The best order of 9 unequal line charges on a ring

9 classical particles move on a circle of radius 1: 4 of kind A (charge q = 1), 3 of kind B (charge q = 2), 1 of kind C (charge q = 6) and 1 of kind D (charge q = 9). A pair at chord distance r adds −qq′ ln r. Find the order in the ground state, and enclose its energy E₀.

Bounds, including the cost of other orders, are rounded outwards (lower ones down, upper ones up), and the closest rival's energy down and its slack up. Percentages come from the printed bounds.

Clusters first. Each pair is best off diametrically opposite, which gives AA 6 × (−0.6931), AB 12 × (−1.3863), AC 4 × (−4.1589), AD 4 × (−6.2383), BB 3 × (−2.7726), BC 3 × (−8.3178), BD 3 × (−12.4766), CD 1 × (−37.4299). So E₀ ≥ −170.52. The sum of a triple's three such pair energies has the minimum (certified as below) AAA −1.648 (×4), AAB −2.807 (×18), AAC −7.903 (×6), AAD −11.878 (×6), ABB −4.499 (×12), ABC −11.994 (×12), ABD −17.882 (×12), ACD −43.220 (×4), BBB −6.592 (×1), BBC −16.152 (×3), BBD −23.796 (×3), BCD −49.707 (×3). Each pair lies in 7 triples, and dividing the total by 7 gives E₀ ≥ −148.11. The 126 clusters of 4, divided by 21, give −132.61. The 126 clusters of 5, divided by 35, give −120.75.

In a fixed cyclic order a pair's angle θ stays between 0 and 2π, and with r = 2 sin(θ/2) its energy has a second derivative of at least (1/4)qq′. Under shifts δ with Σqδ = 0, the pairs' Taylor terms ½ × (1/4)qq′(δ − δ′)² add up to (25/8)Σqδ², as Σq = 25. So trial angles with net torques G (per radian) bound their whole order by E ≥ E_trial − Σ (2/25)G²/q. Take ABACABBAD at 0, 27.1, 53.5, 101.3, 148.7, 174.6, 206.9, 233.7, 296.7 degrees. For each later particle, a row gives the distance, the pair energy and the torque on that particle, each calculated from the angles.
A₁ | 0.469, 1.516064, 4.1493 | 0.9, 0.105142, 0.992 | 1.547, −2.616254, 2.4598 | 1.926, −0.65537, 0.1401 | 1.998, −1.384073, 0.0472 | 1.945, −1.330675, −0.2392 | 1.784, −0.579073, −0.2531 | 1.049, −0.434464, −7.3004
B₂ | 0.457, 1.567449, 4.2635 | 1.206, −2.251848, 7.9334 | 1.746, −1.114476, 0.5589 | 1.92, −2.609508, 0.5829 | 2, −2.772583, 0.0035 | 1.946, −1.33192, −0.2364 | 1.419, −6.300938, −8.9374
A₃ | 0.81, 1.262229, 6.7699 | 1.477, −0.389953, 0.4566 | 1.742, −1.109574, 0.5646 | 1.946, −1.33192, 0.2364 | 2, −0.693146, −0.0009 | 1.703, −4.793921, −2.7684
C₄ | 0.804, 1.309716, 6.8342 | 1.194, −2.126205, 8.0643 | 1.593, −5.587879, 4.5542 | 1.83, −3.625631, 1.3232 | 1.982, −36.940832, −3.6505
A₅ | 0.448, 1.605025, 4.3488 | 0.973, 0.055419, 1.7966 | 1.351, −0.300979, 0.5457 | 1.923, −5.882747, 1.2904
B₆ | 0.556, 2.345747, 6.9065 | 0.986, 0.027456, 1.7639 | 1.75, −10.073957, 4.9785
B₇ | 0.463, 1.537916, 4.1976 | 1.412, −6.206854, 9.0315
A₈ | 1.045, −0.396127, 7.3433
particle | G | slack
A₁ | 0.0043 | 1.5×10⁻⁶
B₂ | −0.0191 | 1.5×10⁻⁵
A₃ | −0.0027 | 5.8×10⁻⁷
C₄ | 0.0377 | 1.9×10⁻⁵
A₅ | 0.0083 | 5.5×10⁻⁶
B₆ | −0.0411 | 6.8×10⁻⁵
B₇ | 0.0289 | 3.3×10⁻⁵
A₈ | −0.0033 | 8.7×10⁻⁷
D₉ | −0.013 | 1.5×10⁻⁶
The rows' pair energies sum to −5.378703 − 14.813824 − 7.056285 − 46.970831 − 4.523282 − 7.700754 − 4.668938 − 0.396127. The minimum for ABACABBAD is therefore in [−91.50889, −91.50874].

trial for ABACABBAD | lower | upper | gap/(Σ_pairs qq′)
equal spacing | −103 | −86 | 6.9%
equilibrium rounded to 5° | −91.89 | −91.39 | 0.20%
equilibrium rounded to 1° | −91.516 | −91.504 | 0.0049%
equilibrium rounded to 0.1° | −91.50889 | −91.50874 | 6.1×10⁻⁵%
Here Σ_pairs qq′ = 246. Measured from the final upper bound, the cluster bounds leave 32%, 23%, 17% and 12%.

The closest rival, AABACBBAD, taken at 0, 19.4, 44.6, 70.5, 118, 174.1, 207.4, 234.4, 297.5, has the torques −0.008, 0.014, 0.001, −0.012, −0.051, 0.012, −0.015, −0.012, 0.071, so it can't go below its energy less its slack, −91.4887 − 0.0002 = −91.4889. Certifying all 140 orders (up to rotation and reflection) at their equilibria, in interval arithmetic, took 0.3 s. The table has the lowest 14 and the highest two.
rank | order | spacings, each to the nearest degree | E, at least
1 | ABACABBAD | 27, 26, 48, 47, 26, 32, 27, 63, 63 | −91.50879
2 | AABACBBAD | 19, 25, 26, 47, 56, 33, 27, 63, 62 | −91.4888
3 | AABCABBAD | 20, 26, 56, 47, 26, 32, 27, 63, 63 | −91.4828
4 | AABBCABAD | 19, 25, 33, 56, 48, 26, 27, 63, 62 | −91.4807
5 | AABADABBC | 19, 25, 27, 63, 63, 27, 33, 56, 47 | −91.4787
6 | ABABCABAD | 27, 25, 25, 56, 48, 26, 27, 63, 63 | −91.4747
7 | AABACABBD | 19, 25, 26, 47, 48, 26, 34, 72, 62 | −91.4644
8 | AAACBBBAD | 20, 19, 48, 56, 33, 32, 27, 63, 63 | −91.4597
9 | AABBCBAAD | 19, 25, 33, 56, 56, 26, 20, 63, 62 | −91.4545
10 | AABDABBAC | 19, 26, 72, 63, 27, 32, 26, 47, 47 | −91.4543
11 | AABADBBAC | 19, 25, 27, 63, 72, 34, 26, 48, 47 | −91.4542
12 | ABABDABAC | 26, 25, 26, 72, 63, 27, 26, 48, 47 | −91.4527
13 | AABCBABAD | 20, 26, 56, 56, 25, 25, 27, 63, 63 | −91.4485
14 | AAABCBBAD | 19, 18, 25, 56, 56, 33, 27, 63, 62 | −91.4459
139 | AAAABBCDB | 17, 17, 17, 23, 32, 56, 102, 71, 25 | −90.718
140 | AAAABBDCB | 17, 17, 17, 24, 33, 72, 102, 56, 24 | −90.705
The first equilibrium's energy is at most −91.50878. So −91.50879 ≤ E₀ ≤ −91.50878, and the ground state is ABACABBAD. Any inequivalent order costs at least 0.019 more, about 0.0077% of Σ_pairs qq′.